The second light-hole miniband of a GaAs/AlGaAs superlattice with six layers in 24.5 nm

At zero in-plane momentum, a light hole's envelope u(z) has H = −(d/dz) p (d/dz) + V, with p = (38.1/m) meV nm² for a relative mass m. These model layers repeat without end:

layer | material | d (nm) | V (meV) | m
1 | Al0.4Ga0.6As | 2 | 200 | 0.13
2 | GaAs | 7 | 0 | 0.09
3 | Al0.4Ga0.6As | 3 | 200 | 0.13
4 | GaAs | 5 | 0 | 0.09
5 | Al0.4Ga0.6As | 2.5 | 200 | 0.13
6 | GaAs | 5 | 0 | 0.09

Enclose miniband 2 for all Bloch vectors, in meV.

All bounds are rounded outwards (lower ones down, upper ones up). Widths, gaps and percentages come from the printed bounds.

A free (Neumann) cut lets u jump, so it can only lower the levels. A hard (Dirichlet) one forces u = 0, and can only raise them. Neither leaves any dependence on the Bloch vector. Cutting all six interfaces leaves boxes with levels V + p(jπ/d)², from j = 0 if free and j = 1 if hard. Here p ≈ 293.08, 423.33, 293.08, 423.33, 293.08, 423.33 and pπ²/d² ≈ 723.1, 85.27, 321.4, 167.1, 462.8, 167.1. Rounded outwards, the free levels start 0, 0, 0 and the hard ones 86, 168, 168.

Cutting through the middles of layers 1, 3 and 5 leaves three wells.

between layers | lowest free levels ≥ | lowest hard levels ≤
1 and 3 | 31.1, 125.8 | 45.1, 182.6
3 and 5 | 47.9 | 69.0, 282.0
5 and 1 | 44.2, 182.2 | 74.4

Sorted, these put miniband 2 in [44.2, 69.0] and miniband 3 above 47.9, which doesn't separate them.

Each level is certified by a count. A layer's solution with end values u and w gives ⟨H − E⟩ = a(u² + w²) − 2buw, where q = √(|E − V|/p), a = pq cot qd and b = pq/sin qd (hyperbolic if E < V). Adding these forms gives an exact Schur complement, a cyclic matrix in which neighbouring interfaces couple by −b (the last by +b if u is antiperiodic). So the levels below E number Σ ⌊qd/π⌋, over layers with E > V, plus that matrix's negative pivots (Wittrick–Williams).

By Floquet theory the bottom of miniband 2 is the second antiperiodic level. At E = 51.1, with p and q unrounded in the later columns:

layer | E − V | q | qd | a | b
1 | −148.9 | 0.7128 | 1.426 | 234.52 | 106.59
2 | 51.1 | 0.3474 | 2.432 | −171.26 | 225.75
3 | −148.9 | 0.7128 | 2.138 | 214.78 | 49.93
4 | 51.1 | 0.3474 | 1.737 | −24.70 | 149.14
5 | −148.9 | 0.7128 | 1.782 | 221.08 | 72.37
6 | 51.1 | 0.3474 | 1.737 | −24.70 | 149.14

From the interface before layer 1, the diagonal is 209.82, 63.26, 43.52, 190.08, 196.38, 196.38 and the corner entry 149.14. These rounded entries have pivots 210, 9.1, −5550, 191, 79.6, 1.8, of the same signs as the exact ones, so the count is 0 + 1 = 1 and the bottom is above 51.1.

The top of miniband 2 is the second periodic level. At E = 54.1:

layer | E − V | q | qd | a | b
1 | −145.9 | 0.7056 | 1.411 | 232.94 | 107.23
2 | 54.1 | 0.3575 | 2.502 | −203.60 | 253.68
3 | −145.9 | 0.7056 | 2.117 | 212.87 | 50.54
4 | 54.1 | 0.3575 | 1.787 | −33.31 | 154.96
5 | −145.9 | 0.7056 | 1.764 | 219.30 | 73.02
6 | 54.1 | 0.3575 | 1.787 | −33.31 | 154.96

From the interface before layer 1, the diagonal is 199.63, 29.34, 9.27, 179.56, 185.99, 185.99 and the corner entry −154.96. These rounded entries have pivots 200, −28.3, 2287, 178, 51.4, −1.8, of the same signs as the exact ones, so the count is 0 + 2 = 2 and the top is below 54.1.

Bisecting on the same count gives the levels for each choice of cut:

cut at | bottom ≥ | top ≤ | excess over the last row's width | time
every interface | 0 | 168 | 5815% | –
every barrier | 44.2 | 69.0 | 773% | 0.3 s
middle of layer 1 only | 46.56 | 54.61 | 183% | 70 ms on average
middle of layer 2 only | 36.9 | 62.6 | 805% | –
middle of layer 3 only | 49.84 | 54.50 | 64% | –
middle of layer 4 only | 50.04 | 58.57 | 200% | –
middle of layer 5 only | 51.0 | 62.8 | 315% | –
middle of layer 6 only | 49.32 | 57.43 | 186% | –
no cut | 51.19 | 54.03 | – | 41 ms

The free cut in layer 1 loses about 4.6 at the bottom. Adding γu² just after it and subtracting γu² just before it changes nothing in the uncut crystal, but makes the bound 50.32 at γ = −120, 51.18 at γ = −230 and 47.34 at γ = −470 meV nm. These γ are chosen from the uncut crystal's edge state, as about half, once and twice its p(du/dz)/u ≈ −235 there.

With no cut, the bottom is also at most 51.20 and the top at least 54.02, so the width lies in [2.82, 2.84]. Miniband 1 ends in [35.90, 35.91], so the gap below lies in [15.28, 15.30]. Miniband 3 starts in [62.88, 62.89], so the gap above lies in [8.85, 8.87].